Thermal magnetization of the spin-½ Ising ferromagnet in a tilted field on the orthogonal-dimer chain at T = 3

The infinite orthogonal-dimer chain has sites A, B, C and D in each cell (x). The bonds are A–B, A–C, A–D(−1), B–C, B–D, C–D and their translates, where a bare letter means cell 0. Each site has Pauli matrices X, Y, Z, and H is the sum of −ZᵢZⱼ over bonds and −Xᵢ − Zᵢ over sites. Bound ⟨Z₁⟩, where spin 1 is on A, in any equilibrium state at temperature T = 3 that has all of H's symmetries.

Bounds are rounded outwards (lower ones down, upper ones up), unless marked "about". Gaps come from the printed numbers.

In equilibrium no local operator a can lower the free energy, which gives the energy–entropy balance ⟨a†[H,a]⟩/T ≥ ⟨a†a⟩ ln(⟨a†a⟩/⟨aa†⟩). The right side is convex, and so at least its tangent (1 + t)⟨a†a⟩ − c⟨aa†⟩ whenever c ≥ eᵗ.

Number the nearby sites 2 = B, 3 = C, 4 = D(−1), 5 = D. Then [H, X₁] = −2iY₁Z₂ − 2iY₁Z₃ − 2iY₁Z₄ − 2iY₁ and [H, Z₁] = 2iY₁, and so on. Symmetry, with complex conjugation, reduces the averages needed below to m₁ = ⟨Z₁⟩, m₂ = ⟨Z₂⟩, m₃ = ⟨X₂⟩, m₄ = ⟨Z₁Z₂⟩, m₅ = ⟨Z₂Z₃⟩, m₆ = ⟨X₁⟩ and m₇ = ⟨Z₁Z₄⟩. Each inequality is scaled to whole numbers.

For a lower bound:
a = X₂ + iY₂ has ⟨a†a⟩ = 2 − 2m₂, ⟨aa†⟩ = 2 + 2m₂ and ⟨a†[H,a]⟩ = −4 − 8m₁ + 2m₃ + 8m₄ + 4m₅, and with t = 3/2, c = 9/2 gives 4 − 4m₁ + 21m₂ + m₃ + 4m₄ + 2m₅ ≥ 0.
a = X₁ + iY₁ has ⟨a†a⟩ = 2 − 2m₁, ⟨aa†⟩ = 2 + 2m₁ and ⟨a†[H,a]⟩ = −4 − 8m₂ + 8m₄ + 2m₆ + 4m₇, and with t = 3/2, c = 9/2 gives 4 + 21m₁ − 4m₂ + 4m₄ + m₆ + 2m₇ ≥ 0.
Added with weights 1, 6, these make 28 + 122m₁ − 3m₂ + m₃ + 28m₄ + 2m₅ + 6m₆ + 12m₇ ≥ 0. As no m exceeds 1 in size, m₁ ≥ −40/61, about −0.656.

For an upper bound:
a = X₁ − iY₁ has ⟨a†a⟩ = 2 + 2m₁, ⟨aa†⟩ = 2 − 2m₁ and ⟨a†[H,a]⟩ = 4 + 8m₁ + 8m₂ + 8m₄ + 2m₆ + 4m₇, and with t = 2, c = 15/2 gives 31 − 55m₁ + 8m₂ + 8m₄ + 2m₆ + 4m₇ ≥ 0.
As no m exceeds 1 in size, m₁ ≤ 53/55, about 0.964.

Imposing this for every a on k connected sites, at 12 equally spaced t up to ±1.375, with stationarity and positive density matrices on k + 1 sites, is a semidefinite program. Gaps are relative to a 14-site cluster's uncertified 0.68.
k | shapes of k sites | unknown averages | m₁ ≥ | m₁ ≤ | gap | time
1 | 2 | 17 | −0.543 | 0.969 | 222% | 0.4 s
2 | 3 | 60 | 0.217 | 0.969 | 111% | 0.5 s
3 | 3 | 278 | 0.437 | 0.969 | 78% | 12 s
The short upper bound above beats the rows k = 2 and 3, whose grid lacks its t = 2.

At k = 3, the range is [−0.816, 0.969] without the balance inequalities, [0.190, 0.969] with only the negative t, [0.189, 0.969] with only the positive t, and [0.395, 0.969] with four t up to ±1.125. Leaving out stationarity gives [0.401, 0.972]. At other temperatures, with the t spaced to suit, it is [0.096, 0.118] at T = 12, [0.211, 0.364] at T = 6, [0.676, 0.969] at T = 3/2 and [0.919, 0.969] at T = 3/4.